When does a Dirac level dive? Critical couplings of the softened Coulomb field 1/(r + 4) in two dimensions

In the continuum in two dimensions (ħ = c = 1, unit mass), the radial Dirac equations are G′ + κG/r = (1 + E − V)F and F′ − κF/r = (1 − E + V)G. Here V = −ζf, with f = 1/(r + 4). For κ = −1/2, 1/2 and −3/2, bound the ζ at which the lowest level reaches the lower continuum, E = −1. Errors are relative to that ζ.

Bounds are rounded outwards (lower ones down, upper ones up). Errors come from the printed numbers.

At E = −1, eliminating F leaves the form ∫[(G′ + κG/r)²/(ζf) + (2 − ζf)G²] dr, which is positive until the level dives. Completing the square with any y(r) gives ζ ≥ inf L, where L = (2 + y′ − 2κy/r)/((1 + y²)f). Setting the form to zero for a trial G, with averages in G², gives ζ ≤ (1 + √(1 + PK))/P, with P = ⟨f⟩ and K = ⟨(G′/G + κ/r)²/f⟩. From a simple start, and with coefficients from convex optimization, each step adds the term that does best and can be rounded and proved in interval arithmetic, with near ties going to the shorter formula. A few of the others, picked by rank, are compared with it, using unrounded and uncertified optima. The tables give L at a few radii, the lower bound's error, and the time to round and prove it. Errors are measured from the middle of a validated node count's interval.

Take κ = −1/2.
1. With y = 0.3, L = (2 + 0.3/r)/(1.09f) ≥ 10.4, tightest at r ≈ 0.77.
2. Adding e^(−0.5r) removes 96% of the error. That gain would be 99% as large with r e^(−0.2r) and 51% with r/(0.5 + r). With y = 0.76 − 0.743e^(−0.5r), y′ + y/r = 0.76/r + 0.3715(r − 2)e^(−0.5r)/r and L ≥ 11.531, tightest at r ≈ 0.31 and 1.7.
3. Adding r/√(4 + r²) removes 70% of the error. That gain would be 54% as large with r/(0.25 + r²) and 14% with r/(0.05 + r). With y = 1.35 − 1.344e^(−0.5r) − 0.5052r/√(4 + r²), y′ + y/r = 1.35/r + 0.672(r − 2)e^(−0.5r)/r − 0.5052(8 + r²)/(4 + r²)^(3/2) and L ≥ 11.565, tightest at r ≈ 0.50 and 2.3.
4. Adding r e^(−0.2r) removes 52% of the error. That gain would be 93% as large with ln(1 + 2r) and 77% with e^(−0.2r). With y = 1.65 − 1.648e^(−0.5r) − 0.51r/√(4 + r²) − 0.13854r e^(−0.2r), y′ + y/r = 1.65/r + 0.824(r − 2)e^(−0.5r)/r − 0.51(8 + r²)/(4 + r²)^(3/2) + 0.027708(r − 10)e^(−0.2r) and L ≥ 11.5726, tightest at r ≈ 0.16, 0.90 and 2.1.
A node count gives 11.57974 < ζ < 11.57975.
step | L(0.1) | L(0.47) | L(1) | L(1.9) | L(3) | error | time
1 | 18.8 | 10.8 | 10.6 | 11.7 | 13.5 | 10% | 7 ms
2 | 11.798 | 11.550 | 11.567 | 11.538 | 11.800 | 0.42% | 70 ms
3 | 11.663 | 11.566 | 11.574 | 11.572 | 11.612 | 0.13% | 0.2 s
4 | 11.5810 | 11.5785 | 11.5730 | 11.5733 | 11.6268 | 0.062% | 0.3 s
G = √r e^(−0.77r) has P ≈ 0.193657 and K = ⟨0.77²/f⟩ = 3.1416, so ζ ≤ 11.72 (1.2%). G = √r e^(−0.28r²) has P ≈ 0.195543 and K = ⟨(0.56r)²/f⟩ ≈ 3.23479, so ζ ≤ 11.649 (0.60%).

Take κ = 1/2.
1. With y = −0.3, L = (2 + 0.3/r)/(1.09f) ≥ 10.4, tightest at r ≈ 0.78.
2. Adding 1/√r removes 95% of the error. That gain would be 96% as large with r/(0.5 + r). With y = 1.1 − 1.508/√r, y′ − y/r = −1.1/r + 2.262/r^(3/2) and L ≥ 13.47, tightest at r ≈ 0.57 and 1.9.
3. Adding r e^(−0.5r) removes 63% of the error. That gain would be 96% as large with r/(4 + r²). With y = 1.4 − 1.658/√r − 0.241r e^(−0.5r), y′ − y/r = −1.4/r + 2.487/r^(3/2) + 0.1205r e^(−0.5r) and L ≥ 13.568, tightest at r ≈ 0.65, 1.6 and 3.6.
A node count gives 13.6259 < ζ < 13.6260.
step | L(0.2) | L(0.77) | L(1.5) | L(2.5) | L(4) | error | time
1 | 13.5 | 10.5 | 11.1 | 12.6 | 15.2 | 24% | 8 ms
2 | 14.85 | 13.52 | 13.51 | 13.57 | 14.34 | 1.1% | 70 ms
3 | 14.69 | 13.578 | 13.571 | 13.577 | 13.574 | 0.43% | 0.1 s
G = r^(3/2) e^(−r) has P ≈ 0.170942 and K = ⟨(2/r − 1)²/f⟩ = 14/3 ≈ 4.66667, so ζ ≤ 13.694 (0.50%). G = r² e^(−1.4r) has P ≈ 0.175929 and K = ⟨(2.5/r − 1.4)²/f⟩ = 3269/600 ≈ 5.44833, so ζ ≤ 13.639 (0.096%).

Take κ = −3/2.
1. With y = 0.4, L = (2 + 1.2/r)/(1.16f) ≥ 13.27, tightest at r ≈ 1.5.
2. Adding r/(5 + r) removes 98% of the error. That gain would be 96% as large with e^(−0.2r). With y = 0.032 + 1.467r/(5 + r), y′ + 3y/r = 0.096/r + 1.467(20 + 3r)/(5 + r)² and L ≥ 14.087, tightest at r ≈ 0.92 and 2.4.
3. Adding r/(25 + r²) removes 65% of the error. That gain would be 54% as large with r e^(−5r). With y = 0.026 + 1.8r/(5 + r) − 1.274r/(25 + r²), y′ + 3y/r = 0.078/r + 1.8(20 + 3r)/(5 + r)² − 2.548(50 + r²)/(25 + r²)² and L ≥ 14.0967, tightest at r ≈ 1.1 and 2.6.
A node count gives 14.10199 < ζ < 14.10200.
step | L(0.5) | L(1) | L(1.7) | L(2.7) | L(4) | error | time
1 | 17.07 | 13.79 | 13.30 | 14.12 | 15.86 | 5.9% | 10 ms
2 | 14.169 | 14.089 | 14.094 | 14.090 | 14.190 | 0.11% | 60 ms
3 | 14.1722 | 14.0972 | 14.0977 | 14.0970 | 14.1012 | 0.038% | 0.2 s
G = r^(3/2) e^(−r) has P ≈ 0.170942 and K = ⟨1²/f⟩ = 6, so ζ ≤ 14.176 (0.52%). G = r² e^(−1.3r) has P ≈ 0.172169 and K = ⟨(0.5/r − 1.3)²/f⟩ = 7267/1200 ≈ 6.05583, so ζ ≤ 14.1095 (0.053%).

The local and trial bounds alone prove that κ = −1/2 dives before κ = 1/2, and prove that κ = 1/2 dives before κ = −3/2.